Weighted Anderson clusters for the spin-½ Heisenberg J₁–J₄ chain

Each site n ∈ ℤ has a spin Sₙ of length ½ (ħ = 1), and

H = Σₙ [Sₙ·Sₙ₊₁ + 0.5 Sₙ·Sₙ₊₄].

Bound the ground-state energy per site, e, by sharing each coupling among its copies in a finite cluster, equally and then optimally.

Gaps come from the printed, rounded bounds.

If the translates of K add up to H, then e is at least K's lowest level. All bounds are verified and rounded outwards. On S₁…S₅, equal shares give

K = (1/4) (S₁·S₂ + S₂·S₃ + S₃·S₄ + S₄·S₅) + (1/2) S₁·S₅.

The sectors of K begin at −(2 + √10)/8 ≈ −0.6453 for total spin ½ (5 multiplets), −0.288 for 3/2 (4) and 0.375 for 5/2 (1). So e ≥ −0.646.

The lowest multiplet has ⟨S₁·S₂⟩ = −0.08, ⟨S₂·S₃⟩ = −0.49, ⟨S₃·S₄⟩ = −0.49 and ⟨S₄·S₅⟩ = −0.08. To first order, moving part of a positive coupling to a copy with a higher mean raises the level. Optimizing and rounding gives

K = 0.32 S₁·S₂ + 0.18 S₂·S₃ + 0.18 S₃·S₄ + 0.32 S₄·S₅ + 0.5 S₁·S₅.

The sectors of K begin at −0.591 for total spin ½, −0.340 for 3/2 and 0.375 for 5/2. So e ≥ −0.591. This cluster's −0.59001 in the table below uses the shares before rounding.

Matrix-product states of bond dimension χ give e ≤ −0.393 (χ = 2), −0.423 (χ = 4), −0.454 (χ = 8), −0.461 (χ = 16) and −0.463 (χ = 32 to 48). The table has each cluster's lower bound with equal shares, that level's total spin, and the bound with optimized shares. A gap is the distance to −0.463 as a fraction of |e| ≈ 0.463.

cluster | states | equal shares | total spin | gap | optimized | gap | time
S₁…S₅ | 32 | −0.646 | ½ | 40% | −0.59001 | 27% | 0.02 s
S₁…S₆ | 64 | −0.620 | 0 | 34% | −0.559 | 21% | 0.03 s
S₁…S₇ | 128 | −0.558 | ½ | 21% | −0.553 | 19% | 0.03 s
S₁…S₈ | 256 | −0.572 | 0 | 24% | −0.551 | 19% | 0.1 s
S₁…S₉ | 512 | −0.531 | ½ | 15% | −0.509 | 9.9% | 0.2 s
S₁…S₁₀ | 1024 | −0.540 | 0 | 17% | −0.505 | 9.1% | 0.4 s
S₁…S₁₁ | 2048 | −0.516 | ½ | 11% | −0.495 | 6.9% | 0.4 s
S₁…S₁₂ | 4096 | −0.522 | 0 | 13% | −0.488 | 5.4% | 1 s
S₁…S₁₃ | 8192 | −0.504 | ½ | 8.9% | −0.483 | 4.3% | 2 s
S₁…S₁₄ | 16384 | −0.510 | 0 | 10% | −0.480 | 3.7% | 5 s

So −0.480 ≤ e ≤ −0.463. The lower bound comes from the row S₁…S₁₄, by a separate certificate that is not printed. Optimized, S₁…S₁₁ already beats the −0.504 of 13 spins with equal shares. On S₁…S₁₁ optimizing gains 0.021. With the rest kept equal, reweighting Sₙ·Sₙ₊₁ alone recovers 95% of the unrounded gain; Sₙ·Sₙ₊₄ alone, 38% (separate gains need not add up).

On S₁…S₁₄, the rounded shares below, listed from left to right, prove e ≥ −0.485. This cluster's −0.480 in the table above uses the shares before rounding. At the optimum, some state of the lowest level gives all copies of a term one mean. The means are uncertified.

term | copies' means at equal shares | new shares | common mean at the optimum | trial state
Sₙ·Sₙ₊₁ | −0.60, −0.20, −0.54, −0.13, −0.46, −0.21, −0.40, −0.21, −0.46, −0.13, −0.54, −0.20, −0.60 | 0.01, 0.03, 0.04, 0.09, 0.12, 0.14, 0.14, 0.14, 0.12, 0.09, 0.04, 0.03, 0.01 | −0.337 | −0.346
Sₙ·Sₙ₊₄ | −0.27, −0.27, −0.31, −0.34, −0.31, −0.31, −0.34, −0.31, −0.27, −0.27 | 0.04, 0.04, 0.05, 0.05, 0.07, 0.07, 0.05, 0.05, 0.04, 0.04 | −0.285 | −0.236

Periodic rings have the uncertified energies per site −0.4560 for 14 sites (above [−0.480, −0.463]), −0.4643 for 15 (inside) and −0.4680 for 16 (inside).

With coupling J on Sₙ·Sₙ₊₄, the cluster S₁…S₅ has these rounded best shares. The upper bounds use χ ≤ 16.

J | equal-share bound | shares of Sₙ·Sₙ₊₁ | e ≥ | e ≤
0.25 | −0.468 | 0.25, 0.25, 0.25, 0.25 | −0.468 | −0.427
0.75 | −0.828 | 0.35, 0.15, 0.15, 0.35 | −0.746 | −0.527
1 | −1.013 | 0.38, 0.12, 0.12, 0.38 | −0.902 | −0.604
1.5 | −1.384 | 0.4, 0.1, 0.1, 0.4 | −1.250 | −0.775